Weighted Anderson clusters for the spin-1 Heisenberg chain with three-site exchange

Each site n ∈ ℤ has a spin Sₙ of length 1 (ħ = 1), and

H = Σₙ [Sₙ·Sₙ₊₁ + 0.5 {Sₙ·Sₙ₊₁, Sₙ₊₁·Sₙ₊₂}],

where braces are an anticommutator. Bound the ground-state energy per site, e, by sharing each coupling among its copies in a finite cluster, equally and then optimally.

Gaps come from the printed, rounded bounds.

If the translates of K add up to H, then e is at least K's lowest level. All bounds are verified and rounded outwards. On S₁S₂S₃, equal shares give

K = (1/2) (S₁·S₂ + S₂·S₃ + {S₁·S₂, S₂·S₃}).

For total spin 1, with S₁ + S₂ of length 0, 1 or 2, the matrix is [[−1, −2√3/3, 0], [−2√3/3, −1/4, √15/12], [0, √15/12, −7/4]]. The sectors of K begin at 0 for total spin 0 (1 multiplet), −2 for 1 (3), −1 for 2 (2) and 2 for 3 (1). So e ≥ −2.

On S₁…S₅, equal shares give

K = (1/4) (S₁·S₂ + S₂·S₃ + S₃·S₄ + S₄·S₅) + (1/6) ({S₁·S₂, S₂·S₃} + {S₂·S₃, S₃·S₄} + {S₃·S₄, S₄·S₅}).

The lowest sectors of K begin at −1.392 for total spin 0 (6 multiplets), −1.767 for 1 (15), −1.425 for 2 (15) and −0.946 for 3 (10). So e ≥ −1.767.

The lowest multiplet has ⟨S₁·S₂⟩ = −0.514, ⟨S₂·S₃⟩ = −0.478, ⟨S₃·S₄⟩ = −0.478 and ⟨S₄·S₅⟩ = −0.514; ⟨{S₁·S₂, S₂·S₃}⟩ = −2.36, ⟨{S₂·S₃, S₃·S₄}⟩ = −2.91 and ⟨{S₃·S₄, S₄·S₅}⟩ = −2.36. To first order, moving part of a positive coupling to a copy with a higher mean raises the level. Optimizing and rounding gives

K = 0.22 S₁·S₂ + 0.28 S₂·S₃ + 0.28 S₃·S₄ + 0.22 S₄·S₅ + 0.23 {S₁·S₂, S₂·S₃} + 0.04 {S₂·S₃, S₃·S₄} + 0.23 {S₃·S₄, S₄·S₅}.

The lowest sectors of K begin at −1.399 for total spin 0, −1.726 for 1, −1.473 for 2 and −1.346 for 3. So e ≥ −1.726.

Matrix-product states of bond dimension χ give e ≤ −1.475 (χ = 2), −1.576 (χ = 4), −1.592 (χ = 8), −1.605 (χ = 16) and −1.607 (χ = 32 to 48). The table has each cluster's lower bound with equal shares, that level's total spin, and the bound with optimized shares. A gap is the distance to −1.607 as a fraction of |e| ≈ 1.607.

cluster | states | equal shares | total spin | gap | optimized | gap | time
S₁S₂S₃ | 27 | −2 | 1 | 24% | −2 | 24% | 0.02 s
S₁…S₄ | 81 | −2.287 | 0 | 42% | −2 | 24% | 0.02 s
S₁…S₅ | 243 | −1.767 | 1 | 10% | −1.726 | 7.4% | 0.07 s
S₁…S₆ | 729 | −1.977 | 0 | 23% | −1.690 | 5.2% | 0.3 s
S₁…S₇ | 2187 | −1.696 | 1 | 5.5% | −1.664 | 3.5% | 0.4 s
S₁…S₈ | 6561 | −1.866 | 0 | 16% | −1.662 | 3.4% | 3 s
S₁…S₉ | 19683 | −1.670 | 1 | 3.9% | −1.641 | 2.1% | 4 s

So −1.641 ≤ e ≤ −1.607. The lower bound comes from the row S₁…S₉, whose shares are listed below. Optimized, S₁…S₇ already beats the −1.670 of nine spins with equal shares. On S₁…S₇ optimizing gains 0.032. With the rest kept equal, reweighting Sₙ·Sₙ₊₁ alone recovers 51% of the unrounded gain; {Sₙ·Sₙ₊₁, Sₙ₊₁·Sₙ₊₂} alone, 37% (separate gains need not add up).

On S₁…S₉, the rounded shares below, listed from left to right, prove e ≥ −1.641. At the optimum, some state of the lowest level gives all copies of a term one mean. The means are uncertified.

term | copies' means at equal shares | new shares | common mean at the optimum | trial state
Sₙ·Sₙ₊₁ | −0.66, −0.32, −0.55, −0.36, −0.36, −0.55, −0.32, −0.66 | 0.03, 0.09, 0.17, 0.21, 0.21, 0.17, 0.09, 0.03 | −0.435 | −0.439
{Sₙ·Sₙ₊₁, Sₙ₊₁·Sₙ₊₂} | −2.47, −2.63, −2.17, −2.18, −2.17, −2.63, −2.47 | 0.04, 0.06, 0.1, 0.1, 0.1, 0.06, 0.04 | −2.411 | −2.338

Periodic rings have the uncertified energies per site −1.6589 for 8 sites (below [−1.641, −1.607]), −1.4063 for 9 (above) and −1.5701 for 10 (above).

With coupling J on {Sₙ·Sₙ₊₁, Sₙ₊₁·Sₙ₊₂}, the cluster S₁…S₅ has these rounded best shares. The upper bounds use χ ≤ 16.

J | equal-share bound | shares of Sₙ·Sₙ₊₁ | {Sₙ·Sₙ₊₁, Sₙ₊₁·Sₙ₊₂} | e ≥ | e ≤
0.25 | −1.180 | 0.22, 0.28, 0.28, 0.22 | 0.12, 0.01, 0.12 | −1.121 | −1.079
0.75 | −2.418 | 0.3, 0.2, 0.2, 0.3 | 0.3, 0.15, 0.3 | −2.389 | −2.203
1 | −3.085 | 0.3, 0.2, 0.2, 0.3 | 0.4, 0.2, 0.4 | −3.057 | −2.818
1.5 | −4.431 | 0.38, 0.12, 0.12, 0.38 | 0.54, 0.42, 0.54 | −4.404 | −4.062